An off-centre donor in a parabolic well and a perpendicular magnetic field

The confinement has ω_z = 4, and B = 3 lies along z. In effective atomic units and without spin, H = ½(p + A)² + 8(z − 2)² − 1/r, with A = (−1.5y, 1.5x, 0). Enclose E, the lowest level with L_z = m = 0, in the 3D continuum.

Bounds, including intermediate ones, are rounded outwards (lower ones down, upper ones up). Gaps and percentages come from the printed numbers.

In this sector H = H₀ − 1/r with H₀ = ½p² + 1.125ρ² + 8z² − 32z + 32, where ρ² = x² + y². Its transverse frequency is 1.5. Its spectrum in the sector starts at E₀ = 1.5 + 0.5·4 = 3.5.

Dropping the harmonic terms leaves the Coulomb level n = 1, so E ≥ −1/2. By the diamagnetic inequality, 0.21(p + A)² − 1/r ≥ −0.5/0.42. The rest of H is at least 2.3931, so E ≥ 1.2026. Giving 0.225p² to the attraction puts its level n = 1 at −0.5/0.45. Then H₀ − 0.225p² starts at 3.5·√0.55 ≥ 2.5956. Together, E ≥ 1.4844. From above, the trial function e^(−λr) with nℓ = 1s has ⟨H⟩ = 0.5λ² − λ + 32 + 10.25/λ², and λ = 2.4 gives E ≤ 34.2596.

To prove E ≥ ε, show that H − ε has no negative eigenvalue. For a share t of the kinetic energy, write H − ε = [t(p² + λ²)/2 − 1/r] + W. The bracket is diagonal in the Sturmians, which are Coulomb functions with the common exponent λ and ⟨1/r⟩ = 1. Its entries are tλn − 1, with n = radial nodes + ℓ + 1, so only the first few are negative. If W ≥ 0, then W ≥ WP(PWP)⁻¹PW for any projector P (Aronszajn), and with P on a few Sturmians that leaves a finite matrix. For one function φ, with w = ⟨s, Wφ⟩ on each Sturmian s, the determinant changes sign, so that one negative eigenvalue is lifted, if ⟨φ, Wφ⟩ + Σw²/(tλn − 1) < 0. Sturmians left out of a table have w = 0.

Take t = 0.26, λ = 2.5 and ε = 2.19. Then H₀ − 0.13p² starts at 3.5·√0.74 ≥ 3.0108. That is at least ε + tλ²/2 = 3.0025, so W ≥ 0. For the single Sturmian φ with nℓ = 1s,
  Wφ = [1.85/r + 26.685 + 1.125ρ² + 8z² − 32z]φ.
The table has each operator's element between s and φ at λ = 1. By scaling, w is their sum with the weights 26.685/2.5 = 10.674, 1.125/2.5³ = 0.072, 8/2.5³ = 0.512 and −32/2.5² = −5.12, plus 1.85 for s = φ.
s (nℓ) | overlap | ρ² | z² | z | w | tλn − 1 | w²/(tλn − 1)
1s | 1 | 2 | 1 | 0 | 13.18 | −0.35 | −496.3
2s | −√2/2 | −3√2 | −3√2/2 | 0 | −8.939 | 0.3 | 266.4
2p | 0 | 0 | 0 | √2 | −7.241 | 0.3 | 174.8
3s | 0 | 2√3 | √3 | 0 | 1.136 | 0.95 | 1.358
3p | 0 | 0 | 0 | −√2/2 | 3.620 | 0.95 | 13.79
3d | 0 | −√6 | √6 | 0 | 1.078 | 0.95 | 1.223
4s | 0 | −1 | −1/2 | 0 | −0.3280 | 1.6 | 0.067
4d | 0 | 1 | −1 | 0 | −0.4400 | 1.6 | 0.12
The last column and ⟨φ, Wφ⟩ = 13.18 add up to −25 < 0. That lifts the bracket's only negative entry, so E ≥ 2.19.

Now P takes all Sturmians with n ≤ N. The upper bound is Rayleigh–Ritz's in the same shells, with its own λ, and both are checked in interval arithmetic.
N | functions | λ | t | lower | upper | gap/binding | seconds, given λ
1 | 1 | 2.6 | 0.25 | 2.1 | 35 | 69 | 0.01
2 | 3 | 2.9 | 0.15 | 2.5 | 16 | 28 | 0.01
3 | 6 | 3 | 0.104 | 2.84 | 7.7 | 10 | 0.01
5 | 15 | 4 | 0.0513 | 2.99 | 4.1 | 2.3 | 0.02
7 | 28 | 5 | 0.034 | 3.014 | 3.37 | 0.74 | 0.01
10 | 55 | 4 | 0.04909 | 3.0202 | 3.051 | 0.064 | 0.03
14 | 105 | 5 | 0.0336 | 3.02069 | 3.0220 | 0.0027 | 0.09
20 | 210 | 6 | 0.02425 | 3.020802 | 3.0208226 | 4.3e-5 | 0.3
28 | 406 | 8 | 0.01419 | 3.02081722 | 3.02081744 | 4.6e-7 | 1
The binding energy obeys 0.47918256 ≤ E₀ − E ≤ 0.47918278, and relative gaps use its lower end. The earlier lower bounds fall short of the best upper one by 735% (free atom), 379% (diamagnetic inequality), 321% (shared kinetic energy) and 173% (one-function projection). For a host like InAs (mass 0.023, permittivity 15) the energy unit is 2.78 meV, so this level lies about 1.33 meV below E₀ at 1.66 T.

Keeping only the lowest angular momenta, at N = 20 and the same λ, with t searched afresh:
max ℓ | its weight in ψ at N = 28 (uncertified) | lower | upper
0 | 0.1331 | 1.8 | 34
1 | 0.3051 | 2.3 | 14
2 | 0.2945 | 2.64 | 6.0
3 | 0.1773 | 2.82 | 3.93
4 | 0.0699 | 2.942 | 3.28

The best Ritz function's moments (uncertified), with the first trial's in brackets, are ⟨1/r⟩ ≈ 0.481 (2.40), ⟨ρ²⟩ ≈ 0.652 (0.347), ⟨z²⟩ ≈ 4.07 (0.174) and ⟨z⟩ ≈ 1.99 (0).

Other levels, bounded the same way:
sector | level | lower | upper | level − E ≥ | ≤
m = −1 | 1 | 3.05337 | 3.05338 | 0.03255 | 0.03257
m = −2 | 1 | 3.08013 | 3.08014 | 0.05931 | 0.05933
m = −3 | 1 | 3.10263 | 3.10264 | 0.08181 | 0.08183

The sector's lowest level of H + gz is concave in g, and its slope is the mean ⟨z⟩. So the chords between lower bounds at ±g and E ≤ 3.02081744 enclose that mean.
g | lower at g | lower at −g | mean ≥ | ≤
10 | 19.70140098 | −19.99604950 | 1.66 | 2.31
1 | 4.97526028 | 1.00308273 | 1.954 | 2.018
0.1 | 3.21911075 | 2.82189078 | 1.9829 | 1.9893